Freezing one spin at a time: a lower bound for a seven-site cluster with 13 bonds in the Hubbard model

The seven sites have one orbital each, and the 13 bonds are 1–2–…–7, 2–4, 2–5, 2–6, 3–6, 3–7, 4–7 and 5–7. The Hamiltonian is H = −t Σ hᵢⱼ + Σ εᵢnᵢ + U Σ nᵢ↑nᵢ↓, where hᵢⱼ = Σσ (c†ᵢσ cⱼσ + h.c.) hops along a bond. Here t = 1 and U = 8, so energies are in units of t. The site energy εᵢ is 3 on site 1, and 0 elsewhere.

We bound E₀, the lowest energy of this finite lattice model with four electrons, from below using only 7×7 matrices.

Bounds are rounded outwards (lower ones down, upper ones up), unless marked “about”. Gaps and percentages come from the printed numbers.

The one-electron levels are −4.024, −0.164, 0 (twice), 1.782, 2 and 3.406, so four free electrons close a shell below a gap of 0.164. Minimizing the one-body part and the interaction separately gives about −8.38. From above, the best determinant found, which breaks spin symmetry with |n↑ − n↓| up to 0.71, gives −5.398 and a Lanczos vector of spin 0 over 441 determinants gives E₀ ≤ −6.180, a correlation energy of 0.782.

Every multiplet has a state with two electrons of each spin. Write H = H↑ + H↓, where H↑ has the up spins' one-body terms and half of the interaction. The down electrons don't move in H↑ (a Falicov–Kimball model), so its minimum is found by freezing them on two sites, raising those by 4, and filling the lowest two levels. H↓ has the same minimum. There are 21 patterns, in 8 symmetry classes, and all were bounded in interval arithmetic in <0.01 s. A bond is cut if just one of its ends holds a frozen electron.

frozen on | equivalent patterns | bonds cut | moving electrons there | energy ≥
{1, 3} | 4 | 5 | 0.06 | −3.7166
{1, 7} | 1 | 5 | not unique | −3.6484
{1, 2} | 1 | 4 | not unique | −3.6320
{3, 4} | 4 | 6 | 0.10 | −3.4325
{3, 5} | 2 | 8 | 0.13 | −3.3202
{3, 7} | 4 | 6 | 0.10 | −3.2771
{2, 3} | 4 | 7 | 0.10 | −3.2443
{2, 7} | 1 | 9 | not unique | −3.1345

With {1, 3} frozen, the filled levels are −3.645 and −0.072, and the next is 0.000. Before rounding, the filled levels add up to the table's first energy, so E₀ ≥ 2×(−3.7166) = −7.4332. That closes 43% of the distance from −8.38 to the upper bound and leaves 160% of the correlation energy.

Nothing yet makes the frozen and the moving electrons share one density, as the two spins do at Sᶻ = 0 in any multiplet. Adding Σ wᵢ(nᵢ↑ − nᵢ↓) to H↑ and subtracting it from H↓ leaves H unchanged, and keeps the halves mirror images. A moving electron now pays wᵢ and a frozen one −wᵢ. The table gives mean densities per spin and site for the pattern above, each rounded on its own, and tuned values of w, with w₁ = 0.

equivalent sites | frozen | moving | trial state | w
1 | 1 | 0.01 | 0.04 | 0
2 | 0 | 0.70 | 0.40 | 0.5
3, 4, 5, 6 | 1/4 | 0.16 | 0.30 | 0.39
7 | 0 | 0.66 | 0.37 | 0.47

lowest patterns now | bonds cut | filled levels' sum ≥ | Σw over the pattern | energy ≥
{2, 3} | 7 | −2.4395 | 0.89 | −3.3295
{3, 4} | 6 | −2.5492 | 0.78 | −3.3292
{1, 2} | 4 | −2.8292 | 0.5 | −3.3292
{3, 7} | 6 | −2.4675 | 0.86 | −3.3275
{2, 7} | 9 | −2.3422 | 0.97 | −3.3122
{1, 7} | 5 | −2.8406 | 0.47 | −3.3106

So E₀ ≥ 2×(−3.3295) = −6.6590, and the gap shrinks by 62%, to 61% of the correlation energy. For other U and electron numbers N the same steps give:

U | N | a lowest pattern at w = 0 | bonds cut | E₀ ≥ | with tuned w | E₀ ≤ (determinant)
−4 | 4 | {2, 7} | 9 | −13.919 | −13.753 | −12.665
0.5 | 4 | {1, 3} | 5 | −8.272 | −8.073 | −7.971
2 | 4 | {1, 3} | 5 | −8.014 | −7.662 | −7.301
4 | 4 | {1, 3} | 5 | −7.760 | −7.231 | −6.532
16 | 4 | {1, 3} | 5 | −7.104 | −6.157 | −4.281
8 | 2 | {1} | 1 | −8.031 | −7.314 | −6.726
8 | 6 | {1, 3, 5} | 9 | −6.433 | −3.983 | −2.365
8 | 8 | {1, 3, 4, 7} | 7 | 2.777 | 5.194 | 6.746
8 | 10 | {1, 2, 3, 5, 7} | 8 | 19.553 | 21.140 | 22.534